A Delsarte–Yudin test of the axes through the tensor product of simplices with 4, 4 and 4 vertices as a ground state of exp(−2r²) on ℝP²⁶

N = 64 undirected axes in ℝ²⁷ act as classical particles. Two at an angle θ have the distance r = sin θ. The energy E sums exp(−2r²) over all 2016 pairs, and E₀ is its minimum. The candidate is the axes through the tensor products of unit vectors to the vertices of regular simplices of 4, 4 and 4 points.

Bounds are rounded outwards (lower ones down, upper ones up). Unlike other decimals, differences from a bound (also as percentages) use its printed value.

Inner products multiply. Changing a factor contributes −1/3, −1/3 and −1/3 respectively, in 3, 3 and 3 ways. For axes these inner products are squared.

With t = cos²θ, a pair has f(t) = exp(2t − 2). The zonal polynomials of ℝP²⁶ are P₁ = (27t − 1)/26, P₂ = (899t² − 174t + 3)/728, P₃ = (2387t³ − 1023t² + 93t − 1)/1456, P₄ = (15873t⁴ − 11396t³ + 2310t² − 132t + 1)/6656, P₅ = (848003t⁵ − 887445t⁴ + 303030t³ − 38850t² + 1575t − 9)/226304, … Decimals are calculated from unrounded values, and then rounded.
t | partners n | f | P₁ | P₂ | P₃ | P₄ | P₅
1/729 | 27 | 0.1357071 | −1/27 | 2017/531441 | −0.00060051 | 0.00012368 | −3.0542×10⁻⁵
1/81 | 27 | 0.1387185 | −1/39 | 811/597051 | −109/48361131 | −4.4865×10⁻⁵ | 2.2416×10⁻⁵
1/9 | 9 | 0.1690133 | 1/13 | −53/7371 | −1/66339 | 7/28431 | −8.3296×10⁻⁵
So E/N = ½ Σ n f = 4.465305. The candidate's structure factors S_k = 1 + Σ n P_k are S₁ = 0, S₂ = 1.0744, S₃ = 0.98359, S₄ = 1.0043, S₅ = 0.99903, so it's a 1-design. Any configuration's S_k are sums of squares, and for h = Σ c_k P_k,
2E/N = 64c₀ − h(1) + Σ n (f − h) + Σ_(k≥1) c_k S_k.
A bound needs h ≤ f and c₁, c₂, … ≥ 0.

Interpolating f at its own 1/729, 1/729, 1/81, 1/81, 1/9, 1/9 gives Newton coefficients 0.1357071, 0.2714142, 0.2734108, 0.1829416, 0.09542142, 0.03924869, and h = 0.1465218 + 0.3198883 P₁ + 0.2956109 P₂ + 0.1589093 P₃ + 0.0549563 P₄ + 0.01047418 P₅. It proves E₀/N ≥ 4.1955, and misses the candidate by (c₂S₂ + c₃S₃ + c₄S₄ + c₅S₅)/2 ≈ 0.270.

With S₁ = 0 the 63 partners have the mean t = 37/1701, so Jensen's inequality suggests a tangent nearby. At t = 1/46, f = 0.1413492 and f′ = 0.2826984, so the tangent is h = 0.1456739 + 0.2722281 P₁. The slack f − h = (t − 1/46)² f⁽²⁾(ξ)/2 is nonnegative, like every derivative of f. Hence E₀/N ≥ (64c₀ − h(1))/2 ≈ (64 × 0.1456739 − 0.417902)/2, and
4.4526 ≤ E₀/N ≤ 4.4654.

These bounds differ by 0.0128, which is 8.5% of the 0.150 saved over random positions. Of the slack, 12.3% comes from t = 1/729, 2.6% from t = 1/81 and 85.1% from t = 1/9. The candidate is not a ground state: numerical descent reaches a verified E/N ≤ 4.4531, which is below the candidate's E/N by 0.0122, or 95% of the gap. So 4.4526 ≤ E₀/N ≤ 4.4531.